Stability against breakup of charges (−3, +4, +3, −3) of masses (5, 2, 2, 1)

Four point charges move in continuous three-dimensional space, with H = Σ pᵢ²/2mᵢ + Σᵢ<ⱼ qᵢqⱼ/rᵢⱼ and ħ = 1. Particles 1 to 4 have charges −3, +4, +3, −3 and masses 5, 2, 2, 1. E is the bottom of the spectrum, at zero total momentum. Labels such as 12 name groups of particles. Is there a bound state, and by how much?

All bounds are rounded outwards (lower ones down, upper ones up). Percentages come from the printed numbers and, except the first trial function's, are rounded down.

By the HVZ theorem the continuum starts at the lowest breakup into two fragments. A trial energy proves binding only against lower bounds on those. A fragment with no attraction counts as 0, and a pair with attraction −g/r and ν = 1/mᵢ + 1/mⱼ has −g²/(2ν). Triples are bounded below by a verified local energy (Barta) or by their pairs. Upper bounds come from Gaussians or from their own breakups. Rounded outwards:
12: g = 12, ν = 0.7, energy [−102.8572, −102.8571]
13: g = 9, ν = 0.7, energy [−57.8572, −57.8571]
24: g = 12, ν = 1.5, energy −48
34: g = 9, ν = 1.5, energy −27
123: [−103.0221, −102.8571], not shown to be below its pair 12
124: [−107.7338, −107.4329], at least 4.4% below its pair 12
134: [−57.9450, −57.8571], not shown to be below its pair 13
234: [−48.0896, −48.0000], not shown to be below its pair 24

The breakups are:
fragments | their charges | energy
12 + 34 | +1, 0 | [−129.8572, −129.8571]
124 + 3 | −2, +3 | [−107.7338, −107.4329]
13 + 24 | 0, +1 | [−105.8572, −105.8571]
123 + 4 | +4, −3 | [−103.0221, −102.8571]
134 + 2 | −3, +4 | [−57.9450, −57.8571]
234 + 1 | +4, −3 | [−48.0896, −48.0000]
14 + 23 | −6, +7 | 0
The lowest is 12 + 34.

A first trial function is exp(−Σ aᵢⱼrᵢⱼ²), with a₁₂ = 83, a₁₃ = 0.32, a₂₄ = 0.12, a₃₄ = 10 and the rest zero. Its kinetic energy is (3/2)Σaν ≈ (3/2)(83 × 0.7 + 0.32 × 0.7 + 0.12 × 1.5 + 10 × 1.5) ≈ 110.3. Each ⟨1/r⟩ is √(8/(πΩ)), where Ω is the pair's resistance in a network of conductances aᵢⱼ: Ω₁₂ = 0.01204, Ω₁₃ = 2.281, Ω₁₄ = 2.326, Ω₂₃ = 2.287, Ω₂₄ = 2.331, Ω₃₄ = 0.09914. The potential energy is −12 × 14.54 − 9 × 1.057 + 9 × 1.046 + 12 × 1.055 − 12 × 1.045 − 9 × 5.068 ≈ −220.1. The total, about −109.8, is 15% short of −129.8572.

Sums of such Gaussians, with every aᵢⱼ locally optimized as a random search adds terms, under a growing cap on their widths, give in ball arithmetic the upper bounds U. Margins are relative, and rounded down.
Gaussians | U | margin below −129.8572 | seconds
1 | −110.17 | −15.2% | 0.1
3 | −125.80 | −3.13% | 0.3
8 | −129.48 | −0.291% | 1.0
20 | −129.8354 | −0.0168% | 2.3
60 | −129.8550 | −0.00170% | 4.7
200 | −129.8558 | −0.00108% | 13

The best U stays 0.0013 above the fragments' upper bound, with ⟨r₂₄⟩ = 19 in the last trial state. So no binding is found, though these bounds don't exclude it. A separate splitting of H into triples gives E ≥ −139.22, so the binding energy is at most 9.37.